Anticommuting sets for a cluster–Ising model on an infinite chain of corner-sharing squares

Each site has a spin ½ with Pauli matrices X, Y, Z, and a string is a product of these. H is the sum of h over all shifts of the site numbers by multiples of 3. Enclose the ground-state energy per cell, e₀, for
  (a) h = −Z₂Z₃X₄Z₅Z₆ − Z₁X₂Z₄ − Z₁X₃Z₄ − X₁X₂ − X₁X₃ − X₂X₄ − X₃X₄
  (b) h = −3Z₂Z₃X₄Z₅Z₆ − 3Z₁X₂Z₄ − 3Z₁X₃Z₄ + 2Z₁Z₂ + 2Z₁Z₃ + 2Z₂Z₄ + 2Z₃Z₄

Bounds are rounded outwards (lower ones down, upper ones up). Percentages come from the rounded numbers as printed.

(a) Giving each term its own lowest eigenvalue, e₀ ≥ −7. After averaging the state over shifts, a string and its shifts have the same mean. These terms anticommute:
  Z₂Z₃X₄Z₅Z₆ with X₁X₂, X₁X₃, X₂X₄, X₃X₄, X₄X₅, X₄X₆, X₅X₇, X₆X₇
  Z₁X₂Z₄ with X₁X₂, X₁X₃, X₂X₄, X₃X₄, X₄X₅, X₄X₆
  Z₁X₃Z₄ with X₁X₂, X₁X₃, X₂X₄, X₃X₄, X₄X₅, X₄X₆
  X₂X₄ with Z₄X₅Z₇, Z₄X₆Z₇
  X₃X₄ with Z₄X₅Z₇, Z₄X₆Z₇
A sum Σ aP of mutually anticommuting strings squares to Σ a², so it is at least −√(Σ a²). Splitting the terms into such groups,
  −X₁X₃ − Z₁X₂Z₄ ≥ −√(1 + 1) = −√2
  −X₂X₄ − Z₁X₃Z₄ ≥ −√(1 + 1) = −√2
  −X₃X₄ − Z₂Z₃X₄Z₅Z₆ ≥ −√(1 + 1) = −√2
  −X₁X₂ ≥ −1
and e₀ ≥ −1 − 3√2 ≥ −5.2427.

Putting a = ⟨P⟩ gives Σ⟨P⟩² ≤ 1 on any such set. These inequalities can be added with weights, even where the sets overlap. The weighted sets
  2 × {Z₁X₂Z₄, X₁X₃}
  2 × {Z₁X₂Z₄, X₂X₄}
  3 × {Z₁X₃Z₄, X₁X₂}
  1 × {Z₁X₃Z₄, X₁X₃}
  1 × {Z₂Z₃X₄Z₅Z₆, X₂X₄}
  3 × {Z₂Z₃X₄Z₅Z₆, X₃X₄}
add up to 4⟨Z₂Z₃X₄Z₅Z₆⟩² + 4⟨Z₁X₂Z₄⟩² + 4⟨Z₁X₃Z₄⟩² + 3⟨X₁X₂⟩² + 3⟨X₁X₃⟩² + 3⟨X₂X₄⟩² + 3⟨X₃X₄⟩² ≤ 12. By Cauchy–Schwarz, with each squared coupling divided by its coefficient in that sum,
  ⟨h⟩² ≤ 12·(1/4 + 1/4 + 1/4 + 1/3 + 1/3 + 1/3 + 1/3) = 25,
so e₀ ≥ −5.

For an upper bound, take these blocks side by side (unnormalized, with Z = 1 on ↑), repeated every six sites:
  |↑↑↑⟩ + |↑↑↓⟩ + |↑↓↑⟩ + |↑↓↓⟩ + |↓↑↑⟩ + |↓↑↓⟩ + |↓↓↑⟩ + |↓↓↓⟩ on sites 2, 3 and 5, with ⟨X₂⟩ = ⟨X₃⟩ = ⟨X₅⟩ = 1, ⟨Z₅⟩ = ⟨Z₂Z₃⟩ = ⟨Z₂Z₃Z₅⟩ = 0
  4|↑↑↑⟩ + 3|↑↑↓⟩ + 4|↑↓↑⟩ + 3|↑↓↓⟩ + 3|↓↑↑⟩ + 4|↓↑↓⟩ + 3|↓↓↑⟩ + 4|↓↓↓⟩ on sites 4, 6 and 7, with ⟨X₄⟩ = ⟨X₇⟩ = ⟨X₄X₆⟩ = ⟨X₆X₇⟩ = 24/25, ⟨Z₄⟩ = ⟨Z₇⟩ = ⟨X₄Z₆⟩ = ⟨Z₆X₇⟩ = 0, ⟨Z₄Z₇⟩ = ⟨Z₄X₆Z₇⟩ = 7/25
A term's mean is the product of its parts' means in the blocks. The terms of h and of its shift by 3 give e₀ ≤ [−24/25 − 24/25 − 24/25 − 24/25 − 7/25 − 7/25 − 24/25 − 24/25 − 24/25 − 24/25]/2 = −4.12.

Hence −5 ≤ e₀ ≤ −4.12, a gap of 21% of the trial energy's depth below the spectrum's mean (at 0). A ring of 12 sites gives −4.395 (uncertified).

(b) Term by term, e₀ ≥ −17. These terms anticommute:
  Z₂Z₃X₄Z₅Z₆ with Z₂Z₄, Z₃Z₄, Z₄Z₅, Z₄Z₆
  Z₁X₂Z₄ with Z₁Z₂, Z₂Z₄
  Z₁X₃Z₄ with Z₁Z₃, Z₃Z₄
Grouping the terms,
  2Z₁Z₃ − 3Z₁X₃Z₄ ≥ −√(4 + 9) = −√13
  −3Z₁X₂Z₄ + 2Z₂Z₄ ≥ −√(9 + 4) = −√13
  2Z₃Z₄ − 3Z₂Z₃X₄Z₅Z₆ ≥ −√(4 + 9) = −√13
  2Z₁Z₂ ≥ −2
and e₀ ≥ −2 − 3√13 ≥ −12.8167.

The weighted sets
  3 × {Z₁X₂Z₄, Z₁Z₂}
  1 × {Z₁X₂Z₄, Z₂Z₄}
  3 × {Z₁X₃Z₄, Z₁Z₃}
  1 × {Z₁X₃Z₄, Z₃Z₄}
  2 × {Z₂Z₃X₄Z₅Z₆, Z₂Z₄}
  2 × {Z₂Z₃X₄Z₅Z₆, Z₃Z₄}
add up to 4⟨Z₂Z₃X₄Z₅Z₆⟩² + 4⟨Z₁X₂Z₄⟩² + 4⟨Z₁X₃Z₄⟩² + 3⟨Z₁Z₂⟩² + 3⟨Z₁Z₃⟩² + 3⟨Z₂Z₄⟩² + 3⟨Z₃Z₄⟩² ≤ 12. By Cauchy–Schwarz,
  ⟨h⟩² ≤ 12·(9/4 + 9/4 + 9/4 + 4/3 + 4/3 + 4/3 + 4/3) = 145,
so e₀ ≥ −√145 ≥ −12.0416.

For an upper bound, start from the uniform mixture with Z₁Z₂ = Z₁Z₃ = Z₂Z₄ = −1, repeated every three sites. With c = cos θ and s = sin θ, U = exp(iθG/2) has U†PU = cP + i·sPG if P anticommutes with G. Apply U, with all its repeats, in turn for
  G = Y₃Z₄, c₁ = 4/5, s₁ = 3/5
  G = Y₂Z₄, c₂ = 4/5, s₂ = 3/5
  G = Z₂Z₃Y₄Z₅, c₃ = 24/25, s₃ = 7/25
Only products of the fixed strings have nonzero means in the starting state, so ⟨Z₂Z₃X₄Z₅Z₆⟩ = c₁s₃ = 28/125, ⟨Z₁X₂Z₄⟩ = s₂ = 3/5, ⟨Z₁X₃Z₄⟩ = s₁c₃ = 72/125, ⟨Z₁Z₂⟩ = ⟨Z₂Z₄⟩ = −c₂c₃ = −96/125, ⟨Z₁Z₃⟩ = ⟨Z₃Z₄⟩ = −c₁c₃ = −96/125. This gives ⟨h⟩ = −3·(28/125) − 3·(3/5) − 3·(72/125) + 2·(−96/125) + 2·(−96/125) + 2·(−96/125) + 2·(−96/125) = −10.344.

Hence −12.0416 ≤ e₀ ≤ −10.344, a gap of 16% of the trial energy's depth below the spectrum's mean (at 0). A ring of 12 sites gives −10.829.